Temple's bound for HeH₅⁶⁺ as a piece of the square lattice

Nuclei 1–6, of charges 1, 2, 1, 1, 1, 1, are fixed in the xy plane at (0,1), (1,0), (1,1), (2,1), (2,2) and (3,1). An electron in ℝ³, at distances r₁, …, r₆ from them, has H = −½Δ − 1/r₁ − 2/r₂ − 1/r₃ − 1/r₄ − 1/r₅ − 1/r₆ in atomic units. We enclose its ground energy E from a trial function's mean ⟨H⟩ and variance σ².

Bounds are rounded outwards (lower ones down, upper ones up), and gaps come from the printed numbers. Each basis's ⟨H⟩ and Eckart's numerator are rounded up, and ρ and Eckart's denominator down.

The point group is Cs, and no two sites are equivalent. The distances, which the sums use unrounded, are
site | to 1 | to 2 | to 3 | to 4 | to 5 | to 6 | others' charge/distance, summed | ⟨H⟩ in its 1s orbital
1 | 0 | 1.41 | 1 | 2 | 2.24 | 3 | 3.69 | −3.67
2 | 1.41 | 0 | 1 | 1.41 | 2.24 | 2.24 | 3.31 | −5.23
3 | 1 | 1 | 0 | 1 | 1.41 | 2 | 5.21 | −4.50
4 | 2 | 1.41 | 1 | 0 | 1 | 1 | 4.91 | −4.37
5 | 2.24 | 2.24 | 1.41 | 1 | 0 | 1.41 | 3.76 | −3.73
6 | 3 | 2.24 | 2 | 1 | 1.41 | 0 | 3.43 | −3.50

The ground state has no node, so the group leaves it unchanged, and all trial functions below are invariant too. If ρ is at most the next level of that symmetry, then ⟨(H−E)(H−ρ)⟩ ≥ 0, so E ≥ ⟨H⟩ − σ²/(ρ − ⟨H⟩) once ⟨H⟩ < ρ. Birman–Schwinger with N Sturmian shells on each of the 6 sites and a bounded tail certifies these floors under the first three such levels:
N | lowest | second | third | time
2 | −6.98 | −5.58 | −5.06 | 60 ms
4 | −5.85 | −4.66 | −4.00 | 70 ms
6 | −5.75 | −4.55 | −3.89 | 0.2 s
8 | −5.72 | −4.52 | −3.87 | 0.7 s
10 | −5.712 | −4.507 | −3.857 | 3.2 s
So take ρ = −4.51.

As a first trial function u, add up
−e^(−0.4r₁²) + 2e^(−3r₁²);
10e^(−3r₂²);
3e^(−0.4r₃²) + 7e^(−3r₃²);
e^(−0.4r₄²) + 4e^(−3r₄²);
−e^(−0.4r₅²) + e^(−3r₅²);
e^(−3r₆²).
With T = −½Δ and V = T − H, normalized u has ⟨T⟩ = 1.79, ⟨V⟩ = 7.30, ‖Tu‖² = 9.10, 2⟨Tu,Vu⟩ = 35.93 and ⟨V²⟩ = 61.78. So ⟨H⟩ is in [−5.52, −5.51] and σ² = ‖Hu‖² − ⟨H⟩² ≈ 9.10 − 35.93 + 61.78 − 30.46, from unrounded integrals, is at most 4.50, which gives E ≥ −5.52 − 4.50/1 ≥ −10.1.

Now give each site Gaussians with exponents 0.08×2.5ʲ, j = 0–31 for s, 1–10 for p, 1–6 for d and 2–4 for f, and keep their combinations of that symmetry; the interval integrals take 45 s. Temple uses the Ritz vector, and Lehmann's bound is Temple's maximized over the basis, which grows in j or in angular momentum, whichever gives the smaller σ². The split is the percentage of σ² within 0.06 of a site, from 0.06 to 0.6, and beyond 0.6 (uncertified).
basis | size | ⟨H⟩ | σ² ≤ | split | Temple | Lehmann | its gap/(−E)
s, j≤3 | 24 | −5.522 | 3.21 | 34/54/12 | −8.70 | −7.70 | 38%
s, j≤6 | 42 | −5.665 | 2.36 | 78/18/4 | −7.71 | −6.62 | 17%
s, j≤10 | 66 | −5.669 | 0.648 | 66/22/12 | −6.23 | −6.00 | 5.8%
s, j≤15 | 96 | −5.669 | 0.266 | 18/54/28 | −5.90 | −5.85 | 3.2%
sp, j≤15 | 216 | −5.7008 | 0.0596 | 79/13/8 | −5.751 | −5.735 | 0.60%
sp, j≤20 | 246 | −5.7008 | 0.0181 | 31/44/25 | −5.716 | −5.714 | 0.23%
spd, j≤20 | 354 | −5.70149 | 0.00525 | 89/6/5 | −5.7059 | −5.7054 | 0.069%
spd, j≤25 | 384 | −5.701499 | 0.00113 | 47/30/23 | −5.70245 | −5.70231 | 0.014%
spdf, j≤25 | 456 | −5.701515 | 0.000616 | 79/14/7 | −5.70204 | −5.70200 | 0.0085%
spdf, j≤31 | 492 | −5.701515 | 0.000176 | 26/49/25 | −5.70167 | −5.70165 | 0.0024%
In the last row Temple's bound is 0.000176/1.19 ≈ 0.00015 under ⟨H⟩, and beats the Sturmian floor −5.712.

Raising the top exponent from 7.3×10⁶ to 7.1×10⁸ divides σ² by 4.6 and lifts Temple's bound by 0.0035, while the unrounded ⟨H⟩ moves by less than 10⁻⁹. A missing cusp costs variance in proportion to (charge × ψ)² at the site. The best ψ has |ψ| = 0.23 at {1}, |ψ| = 1.2 at {2}, |ψ| = 0.72 at {3}, |ψ| = 0.47 at {4}, |ψ| = 0.16 at {5} and |ψ| = 0.099 at {6}, which, counting every site, predicts shares of 1%, 87%, 8%, 3%, <1% and <1%; within 0.06 of the sites, the row spd, j≤20 has 1%, 88%, 7%, 3%, <1% and <1%. In the row s, j≤6, Lehmann's vector cuts Temple's error, measured from −5.701515, 2.2-fold although only 69% of it is the wanted state; 29% is the last row's second Ritz state, at −4.50.

Leaving out some of the 492 functions moves the two unrounded bounds as follows:
left out | ⟨H⟩ rises by | Lehmann falls by
j>10 | 2.2×10⁻⁵ | 0.16
exponents up to 0.2 | 2.1×10⁻⁶ | 1.3×10⁻⁵
p | 0.0010 | 0.023
d | 0.00031 | 0.0055
f | 1.6×10⁻⁵ | 0.00031
those on {1} | 0.0010 | 0.018
those on {2} | 0.090 | 0.043
those on {3} | 0.011 | 0.21
those on {4} | 0.0043 | 0.0074
those on {5} | 0.00056 | 0.0013
those on {6} | 0.00019 | 0.00087

With ρ = −5.58 from N = 2, Temple's last gap would be 0.0014 in place of 0.00015. Lehmann's method with two levels under ρ = −3.86 gives E ≥ −5.70160. Its floor for the second level of this symmetry, with the second Ritz value, puts that level in [−4.49597, −4.49582], which is [1.20554, 1.20578] above E. By Eckart's inequality, at most (⟨H⟩ − E)/(ρ − E) ≤ 8.5×10⁻⁵/1.19 ≤ 7.2×10⁻⁵ of the last Ritz vector's squared norm lies outside the true state. Altogether −5.7016 ≤ E ≤ −5.701515.